Free energy of a sixteen-vertex model on the square lattice

Each edge of the infinite square lattice is empty (0) or carries a bond (1). A vertex has Boltzmann weight 3 with no bond or three bonds; 1 with one bond or two bonds in line; 2 with four bonds; and is otherwise forbidden. Bound κ = lim Z^(1/N), where Z sums these weights on a rectangle of N vertices, with the outgoing edges free. The free energy per vertex is −kT ln κ.

Bounds are rounded outwards (lower ones down, upper ones up). Gaps and percentages come from the printed numbers.

Let λₙ and μₙ be the growth factors of Z per row on an open strip and on a cylinder, with rows of n vertices. Building Z column by column instead uses a matrix S that is symmetric, because the weights are mirror symmetric. Rayleigh's principle for S, with half of a strip as trial vector, gives κ^(n−m) ≥ λₙ/λₘ for even m < n, and tr Sⁿ gives κⁿ ≤ μₙ for even n (Calkin–Wilf).

Each growth factor is the top eigenvalue of a transfer matrix T, in which a row stands for the n edges that lead to the next. Rows equivalent under spatial symmetry form one class. Entry (i, j) sums the weights of all rows of class j that can follow one of class i. Rows that are forbidden, or that nothing can follow, are left out.

With no vertices a row is one free edge, so λ₀ = 2.
Strip of 1, on 0, 1: T = [6 4; 4 9], so λ₁ = (15 + √73)/2 ≈ 11.772.
Strip of 2, on 00, 01, 11: T = [20 20 10; 10 36 19; 10 38 41] has the characteristic factor x³ − 97x² + 1994x − 10880, so λ₂ ≈ 71.111.
Cylinder of 2, joined both ways round, on 00, 01, 11: T = [12 12 10; 6 21 7; 10 14 23] has the characteristic factor x³ − 56x² + 741x − 2544, so μ₂ ≈ 38.448.
Strip of 3, on 000, 001, 010, 011, 101, 111: T = [68 64 28 44 18 28; 32 104 22 74 44 49; 28 44 72 116 28 37; 22 74 58 157 49 85; 18 88 28 98 113 91; 28 98 37 170 91 186] maps (15, 22, 22, 33, 33, 49) to (6462, 9547, 9537, 14197, 14244, 21117), so 14197/33 ≤ λ₃ ≤ 9547/22. Numerically, λ₃ ≈ 431.40.
Cylinder of 3, on 000, 001, 011, 111: T = [40 48 36 28; 16 62 70 19; 12 70 99 49; 28 57 147 90] maps (17, 19, 29, 43) to (3840, 4297, 6512, 9692), so 6512/29 ≤ μ₃ ≤ 4297/19. Numerically, μ₃ ≈ 225.19.
Strip of 4, on 0000, 0001, 0010, 0011, 0101, 0110, 0111, 1001, 1011, 1111: T = [232 216 184 136 96 52 116 52 84 82; 108 344 116 188 164 58 188 138 182 139; 92 116 288 252 182 136 248 42 178 91; 68 188 252 480 202 94 299 84 341 217; 48 164 182 202 396 154 371 98 390 175; 52 116 272 188 308 356 488 82 182 181; 58 188 248 299 371 244 723 139 392 388; 52 276 84 168 196 82 278 370 406 241; 42 182 178 341 390 91 392 203 762 406; 82 278 182 434 350 181 776 241 812 845] maps (4, 6, 6, 9, 9, 9, 13, 9, 13, 20) to (10592, 15714, 15658, 23312, 23311, 23272, 34580, 23424, 34675, 51486), so 51486/20 ≤ λ₄ ≤ 34675/13. Numerically, λ₄ ≈ 2618.9.
Cylinder of 4, on 0000, 0001, 0011, 0101, 0111, 1111: T = [136 208 112 48 120 82; 52 210 200 86 223 55; 28 200 358 102 320 127; 24 172 204 231 404 91; 30 223 320 202 605 196; 82 220 508 182 784 431] maps (8, 10, 15, 15, 22, 33) to (10914, 13527, 20355, 20328, 30078, 44677), so 13527/10 ≤ μ₄ ≤ 30078/22. Numerically, μ₄ ≈ 1360.0.

Each eigenvalue lies between a Rayleigh quotient and the largest ratio (Tv)ᵢ/vᵢ of a positive vector (Collatz–Wielandt), and what follows uses those enclosures unrounded, or the exact values. The table takes the best m, and gives the least gap so far in ln κ over the estimated entropy, Δ ≈ 0.951 per vertex.
n | m | κ ≥ | κ ≤ | gap/Δ | time
1 | 0 | 5.8860 | – | – | <0.01 s
2 | 0 | 5.9628 | 6.2007 | 4.1% | <0.01 s
3 | 2 | 6.0665 | – | 2.3% | <0.01 s
4 | 2 | 6.0685 | 6.0728 | 0.074% | <0.01 s
5 | 4 | 6.0712 | – | 0.028% | <0.01 s
6 | 4 | 6.071272 | 6.071359 | 0.0015% | <0.01 s
7 | 6 | 6.071335 | – | 0.00042% | <0.01 s
8 | 6 | 6.0713370 | 6.0713390 | 3.5×10⁻⁵% | <0.01 s
9 | 8 | 6.07133855 | – | 7.8×10⁻⁶% | <0.01 s
10 | 8 | 6.071338587 | 6.071338634 | 8.1×10⁻⁷% | 0.01 s

In ln κ, the row n = 4 lies 0.049% of Δ below the best lower bound and 0.025% above the best upper one, whereas the naive λ₄^(1/4) = 7.154 lies 17% above the upper.

Altogether 1.8035791058 ≤ ln κ ≤ 1.8035791136. Averaging each vertex weight independently, like Pauling, gives κ ≈ 4 × 23/16 = 5.7500, whose logarithm lies 5.7% of Δ below the lower bound.